29 particles with the Coulomb repulsion 1/r in a periodic 2D cell

29 identical classical particles lie in a periodic cell of area 29, which is a √3 : 2 rectangle. They and their images interact by v(r) = 1/r, in a uniform neutralizing background. Enclose e₀, the least value of the energy per particle e.

Bounds, including those on the frustration, are rounded outwards (lower ones down, upper ones up) after allowing for numerical error, which can move even a round value. Gaps come from the printed bounds.

The edges are 5.011, 5.787, and the wave exp(2πik·x) with indices (n₁ n₂) has k² = q/100.459, where q = 4n₁² + 3n₂². Take Ewald's split v = s + w with s = erfc(√π r)/r, and let a hat denote the Fourier transform. Then e = b + ½ Σ s(r) + ½ Σ m ŵ(k). The first sum is over a particle's partners and images, averaged over particles, and the second over k ≠ 0, with m = |Σ exp(2πik·x)|²/841. The constant is b = [−ŝ(0) − w(0)]/2 = −2. Both sums are nonnegative, so e₀ ≥ −2.0001.

A Bravais lattice fits if its reciprocal basis has integer indices with determinant ±29. The best found are:
basis | q | first three r (partners) | ½ Σ s | ½ Σ m ŵ | e, at most
(5 1) (1 6) | 103, 112 | 1.013 (2), 1.056 (2), 1.176 (2) | 0.021432 | 0.021432 | −1.95713
(2 −5) (5 2) | 91, 112 | 0.952 (2), 1.056 (2), 1.35 (2) | 0.0263 | 0.0263 | −1.9474
(4 3) (3 −5) | 91, 111 | 0.952 (2), 1.051 (2), 1.397 (2) | 0.0265 | 0.0265 | −1.9470
(3 4) (5 −3) | 84, 127 | 0.914 (2), 1.124 (2), 1.274 (2) | 0.0294 | 0.0294 | −1.9412
None of 304 numerical descents beats the first.

Following Delsarte and Yudin, move a function g(x) = Σ g_k cos(2πk·x)/29 from the first sum to the second. Both stay nonnegative if g lies below s summed over images and g_k ≥ −ŵ(k), and the bound rises by [g₀ − g(0)]/2. Linear programs find g, and Taylor bounds on boxes prove the inequality. Gaps are relative to the 0.0429 between b and the upper bound. Unused waves have g_k = 0, so their ½ Σ m ŵ is dropped, which is listed for the best trial on the same scale. The relaxed (dual) optimum can give an unused wave an impossible m ≤ −0.002, and the first with k² < 5.5 is named.
q up to | waves | lower bound | gap | dropped | violated | seconds
31 | 30 | −1.9948 | 88% | 50% | m(3 0) = −0.0040 | 0.09
67 | 64 | −1.9832 | 61% | 50% | m(0 5) = −0.62 | 0.1
112 | 110 | −1.9713 | 33% | 6.4% | m(0 7) = −0.042 | 0.4
223 | 206 | −1.96027 | 7.3% | under 0.1% | m(3 8) = −0.028 | 0.4
336 | 310 | −1.95989 | 6.4% | under 0.1% | m(7 7) = −0.071 | 0.6
499 | 454 | −1.95986 | 6.4% | under 0.1% | m(0 13) = −0.12 | 1.1
So −1.95986 ≤ e₀ ≤ −1.95713.

Some waves of the best certificate, with m averaged over those related by symmetry (uncertified; 0 means zero within the solvers' tolerance):
indices | number | q | k | ŵ | ŵ + g_k | m, relaxed | m, trial
(0 1) | 2 | 3 | 0.173 | 3.85 | 3.91 | 0 | 0
(1 0) | 2 | 4 | 0.200 | 3.09 | 3.15 | 0 | 0
(1 1) | 4 | 7 | 0.264 | 1.93 | 1.98 | 0 | 0
(4 2) | 4 | 76 | 0.870 | 0.0336 | 0.0170 | 0 | 0
(1 5) | 4 | 79 | 0.887 | 0.0296 | 0.0153 | 0 | 0
(3 4) | 4 | 84 | 0.914 | 0.0239 | 0.00934 | 0 | 0
(2 5) | 4 | 91 | 0.952 | 0.0179 | 0.00557 | 0 | 0
(4 3) | 4 | 91 | 0.952 | 0.0179 | 0.00480 | 0 | 0
(5 0) | 2 | 100 | 0.998 | 0.0124 | 0 | 0.014 | 0
(5 1) | 4 | 103 | 1.013 | 0.0110 | 1.1×10⁻⁷ | 0 | 0.50
(0 6) | 2 | 108 | 1.037 | 0.00902 | 0 | 0.22 | 0
(3 5) | 4 | 111 | 1.051 | 0.00801 | 0 | 0.029 | 0
(1 6) | 4 | 112 | 1.056 | 0.00770 | 0 | 0.27 | 0.50
(4 4) | 4 | 112 | 1.056 | 0.00770 | 0 | 0.31 | 0
(5 2) | 4 | 112 | 1.056 | 0.00770 | 0 | 0.29 | 0
(2 6) | 4 | 124 | 1.111 | 0.00482 | 0 | 0.10 | 0
(5 3) | 4 | 127 | 1.124 | 0.00429 | 0 | 0.32 | 0
(4 5) | 4 | 139 | 1.176 | 0.00271 | 0 | 0.019 | 0.50
(3 6) | 4 | 144 | 1.197 | 0.00225 | 0.00036 | 0 | 0
(6 0) | 2 | 144 | 1.197 | 0.00225 | 0 | 0.063 | 0
(6 7) | 4 | 291 | 1.702 | 1.17×10⁻⁵ | 0.00018 | 0 | 0.50
Over all waves, and from unrounded values, the trial's ½ Σ (ŵ + g_k) m is 8% of the gap, with 7% from (6 7), and its pairs' s − g is the rest.

The infinite triangular crystal has e = −1.960516. This cell provably frustrates it, by between 0.00065 and 0.0034 per particle.